21 free fermions in a nonomino

· · A · ·
B · C D ·
E F G H I

A to I are unit squares. Spinless fermions fill the lowest 21 levels λₙ of the continuum −∇² in their union, which has hard walls. Bound each level and the total energy. Which level is sin πx sin πy?

Bounds are rounded outwards (lower ones down, upper ones up). Gaps and percentages come from the printed bounds.

With area 9, the Li–Yau bound on the sum is 2π×21²/9 ≥ 307.8. Cutting the region into rectangles, and freeing each side that isn't entirely wall, lowers every level. A rectangle's levels are π² times the sum of (half-waves/length)² along x and y:

piece | size | hard on | levels/π²
A, B | 1×1 | left, right, top | 1 + (1/2)² = 5/4; 1 + (3/2)² = 13/4; too high: 2² + (1/2)² = 17/4
CD | 2×1 | left, right | (1/2)² + 0 = 1/4; 1 + 0 = 1; (1/2)² + 1 = 5/4; 1 + 1 = 2; (3/2)² + 0 = 9/4; (3/2)² + 1 = 13/4; too high: 2² + 0 = 4
EFGH | 4×1 | left, bottom | (1/8)² + (1/2)² = 17/64; (3/8)² + (1/2)² = 25/64; (5/8)² + (1/2)² = 41/64; (7/8)² + (1/2)² = 65/64; (9/8)² + (1/2)² = 97/64; (11/8)² + (1/2)² = 137/64; (1/8)² + (3/2)² = 145/64; (3/8)² + (3/2)² = 153/64; (5/8)² + (3/2)² = 169/64; (13/8)² + (1/2)² = 185/64; (7/8)² + (3/2)² = 193/64; too high: (9/8)² + (3/2)² = 225/64
I | 1×1 | right, bottom, top | (1/2)² + 1 = 5/4; (3/2)² + 1 = 13/4; too high: (1/2)² + 2² = 17/4

Hard partitions raise every level:

piece | size | levels/π²
A, B, I | 1×1 | 1 + 1 = 2; 1 + 2² = 5; 2² + 1 = 5; too high: 2² + 2² = 8
CDGH | 2×2 | (1/2)² + (1/2)² = 1/2; (1/2)² + 1 = 5/4; 1 + (1/2)² = 5/4; 1 + 1 = 2; (1/2)² + (3/2)² = 5/2; (3/2)² + (1/2)² = 5/2; 1 + (3/2)² = 13/4; (3/2)² + 1 = 13/4; (1/2)² + 2² = 17/4; 2² + (1/2)² = 17/4; (3/2)² + (3/2)² = 9/2; 1 + 2² = 5; 2² + 1 = 5; too high: (3/2)² + 2² = 25/4
EF | 2×1 | (1/2)² + 1 = 5/4; 1 + 1 = 2; (3/2)² + 1 = 13/4; (1/2)² + 2² = 17/4; 1 + 2² = 5; 2² + 1 = 5; too high: (3/2)² + 2² = 25/4

Crouzeix–Raviart levels μₙ on triangles of diameter at most h give 1/λₙ ≤ 1/μₙ + (0.1893h)² (Liu). This proves λ₂₄ ≥ 44.6, which lets the Lehmann–Goerisch method turn 23 piecewise polynomial Ritz functions into lower bounds. Level by level, there are four lower bounds and two upper ones:

n | ≥ cut | ≥ enclosing 5×3 box | ≥ Liu | ≥ Lehmann | ≤ Ritz | ≤ partitioned
1 | 2.46 | 1.49 | 4.29 | 4.3184 | 4.3185 | 4.94
2 | 2.62 | 2.67 | 9.06 | 9.1531 | 9.1533 | 12.34
3 | 3.85 | 4.64 | 9.42 | 9.5141 | 9.5142 | 12.34
4 | 6.32 | 4.78 | 10.27 | 10.3596 | 10.3597 | 12.34
5 | 9.86 | 5.96 | 13.13 | 13.2225 | 13.2227 | 19.74
6 | 10.02 | 7.41 | 14.01 | 14.0945 | 14.0946 | 19.74
7 | 12.33 | 7.93 | 15.82 | 15.9237 | 15.9238 | 19.74
8 | 12.33 | 10.26 | 17.10 | 17.2211 | 17.2212 | 19.74
9 | 12.33 | 10.70 | 19.60 | 19.7392 | 19.7393 | 19.74
10 | 12.33 | 10.96 | 21.47 | 21.6821 | 21.6822 | 24.68
11 | 14.95 | 11.44 | 22.87 | 23.1650 | 23.1652 | 24.68
12 | 19.73 | 13.42 | 25.97 | 26.2488 | 26.2491 | 32.08
13 | 21.12 | 14.25 | 27.07 | 27.3660 | 27.3662 | 32.08
14 | 22.20 | 15.30 | 29.54 | 29.9227 | 29.9232 | 32.08
15 | 22.36 | 16.18 | 30.62 | 31.0608 | 31.0614 | 41.95
16 | 23.59 | 17.94 | 32.73 | 33.2438 | 33.2447 | 41.95
17 | 26.06 | 18.59 | 34.07 | 34.6443 | 34.6455 | 41.95
18 | 28.52 | 19.12 | 36.30 | 37.0169 | 37.0190 | 44.42
19 | 29.76 | 19.73 | 39.07 | 39.8331 | 39.8381 | 49.35
20 | 32.07 | 20.44 | 40.57 | 41.3662 | 41.3749 | 49.35
21 | 32.07 | 21.09 | 41.65 | 42.4475 | 42.4627 | 49.35

Below, bracketing sums the cut and partitioned columns, and the finer Liu row and the last row sum theirs. The other rows are separate runs. Rows with a polynomial degree use Lehmann–Goerisch and Ritz, on meshes that are plain or graded towards the re-entrant corners. Liu's totals are compared with the last upper bound.

method | size | total ≥ | total ≤ | gap/upper | time
bracketing | 5 and 5 pieces | 356 | 605 | 41% | –
Liu, h = 0.35 | 396 edges | 416.3 | – | 17% | 50 ms
Liu, h = 0.088 | 6768 edges | 494.6 | – | 1.4% | 0.8 s
degree 2 | 109 functions | no bound, as Ritz value 23 is 49.11 | 535.5 | – | 6 ms
degree 3 | 271 functions | 430 | 505 | 15% | 20 ms
degree 3, graded | 679 functions | 456 | 504 | 9.5% | 50 ms
degree 5, graded | 3131 functions | 501.543 | 501.580 | 0.0074% | 0.2 s

The function sin πx sin πy vanishes on every grid line, so 2π² = 19.739… is an exact level. Only the enclosure of λ₉ contains it, so it is that level, and simple. It has 9 nodal domains, which is all that Courant's theorem allows.